Ground state of a quantum graph with one independent loop and two Dirichlet ends

The wires are AB, AD, BE, CE, CF, EH, FG, FI, IJ, BO, IO of length 1; AC of length 2. On each, the Hamiltonian is −d²/dx². At an end marked O, ψ = 0. At the vertices A to J, ψ is continuous and its outgoing slopes add up to zero. Bound the lowest level λ₁.

Bounds are rounded outwards (lower ones down, upper ones up), and the tabulated energies are rounded up. Gaps come from the printed bounds.

The total length is 13, and cutting AD, EH, FG or IJ would isolate a part from O, so rearrangement onto an interval with one free end gives λ₁ ≥ π²/676 ≥ 0.0146.

The torsion function w solves −w″ = 1. Its vertex values, named after the vertices, obey Σ(own − neighbour's)/ℓ = Σℓ/2, summed over a vertex's wires, of lengths ℓ:

5A − 2B − C − 2D = 4
−2A + 6B − 2E = 3
−A + 5C − 2E − 2F = 4
−2A + 2D = 1
−2B − 2C + 6E − 2H = 3
−2C + 6F − 2G − 2I = 3
−2F + 2G = 1
−2E + 2H = 1
−2F + 6I − 2J = 3
−2I + 2J = 1

So (A, B, C, D, E, F, G, H, I, J) = (245, 175, 255, 258, 241, 222, 235, 254, 137, 150)/26.

wire | ℓ | w, with x from the first end | maximum | ∫w | ∫w²
AB | 1 | 245/26 − 57x/26 − x²/2 | 245/26 at A | 8.16 | 67.20
AC | 2 | 245/26 + 31x/26 − x²/2 | 10.134 at x = 31/26 | 776/39 | 198.02
AD | 1 | 245/26 + x − x²/2 | 129/13 at D | 9.76 | 95.21
BE | 1 | 175/26 + 79x/26 − x²/2 | 241/26 at E | 97/12 | 65.88
CE | 1 | 255/26 − x/26 − x²/2 | 255/26 at C | 9.62 | 92.60
CF | 1 | 255/26 − 10x/13 − x²/2 | 255/26 at C | 361/39 | 85.82
EH | 1 | 241/26 + x − x²/2 | 127/13 at H | 9.60 | 92.23
FG | 1 | 111/13 + x − x²/2 | 235/26 at G | 346/39 | 78.73
FI | 1 | 111/13 − 36x/13 − x²/2 | 111/13 at F | 6.99 | 49.71
IJ | 1 | 137/26 + x − x²/2 | 75/13 at J | 5.60 | 31.41
BO | 1 | 175/26 − 81x/13 − x²/2 | 175/26 at B | 3.45 | 15.67
IO | 1 | 137/26 − 62x/13 − x²/2 | 137/26 at I | 106/39 | 9.70

For a positive function, the least value of −w″/w is a lower bound (Barta), so λ₁ ≥ 1/max w ≥ 0.09867. As a trial state, w gives λ₁ ≤ ∫w/∫w² ≈ 102.0/882.2, at most 0.1157.

A bound on λ₂ comes from the trace of the Green function. Between vertices it is the inverse R of the conductance matrix, and 26R has the lower triangle

A: 37
B: 19 21
C: 21 15 33
D: 37 19 21 63
E: 20 18 24 20 34
F: 14 10 22 14 16 32
G: 14 10 22 14 16 32 58
H: 20 18 24 20 34 16 16 60
I: 7 5 11 7 8 16 16 8 21
J: 7 5 11 7 8 16 16 8 21 47

Setting ψ = 0 at all vertices lowers no level, and reduces Σ1/λₙ by T = Σℓ(Rᵤᵤ + Rᵤᵥ + Rᵥᵥ)/3 = (77 + 182 + 137 + 73 + 91 + 87 + 128 + 122 + 69 + 89 + 21 + 21)/78 = 1097/78. It leaves the lowest levels π²/4 and π². So 1/λ₁ ≤ T + 4/π², or λ₁ ≥ 0.06911, and 1/λ₂ ≤ T + 5/π² − 1/0.1157, or λ₂ ≥ 0.168.

With more digits, the energy of w is 102.01/882.19 ≈ 0.11563, and its variance is 13/882.19 − 0.11563² ≈ 0.001366. Temple's bound is 0.11563 − 0.001366/(0.168 − 0.11563), so λ₁ ≥ 0.0895, no better than Barta's 0.09867. Each further step solves −v″ = w and replaces w by v. The table gives its energy and variance, and Temple's bound both with λ₂ ≥ 0.168 and with λ₂ ≥ 0.447, which an exact count of levels proves.

step | upper | variance | lower, with 0.168 | with 0.447 | smaller gap/upper | time so far
1 | 0.1157 | 0.00137 | 0.0895 | 0.1115 | 3.6% | <1 ms
2 | 0.1148032 | 1.3×10⁻⁵ | 0.114558 | 0.114764 | 0.034% | 2 ms
3 | 0.11477332 | 6.6×10⁻⁷ | 0.1147609 | 0.1147713 | 0.0018% | 4 ms
4 | 0.114771524 | 4.16×10⁻⁸ | 0.11477074 | 0.11477139 | 0.00012% | 6 ms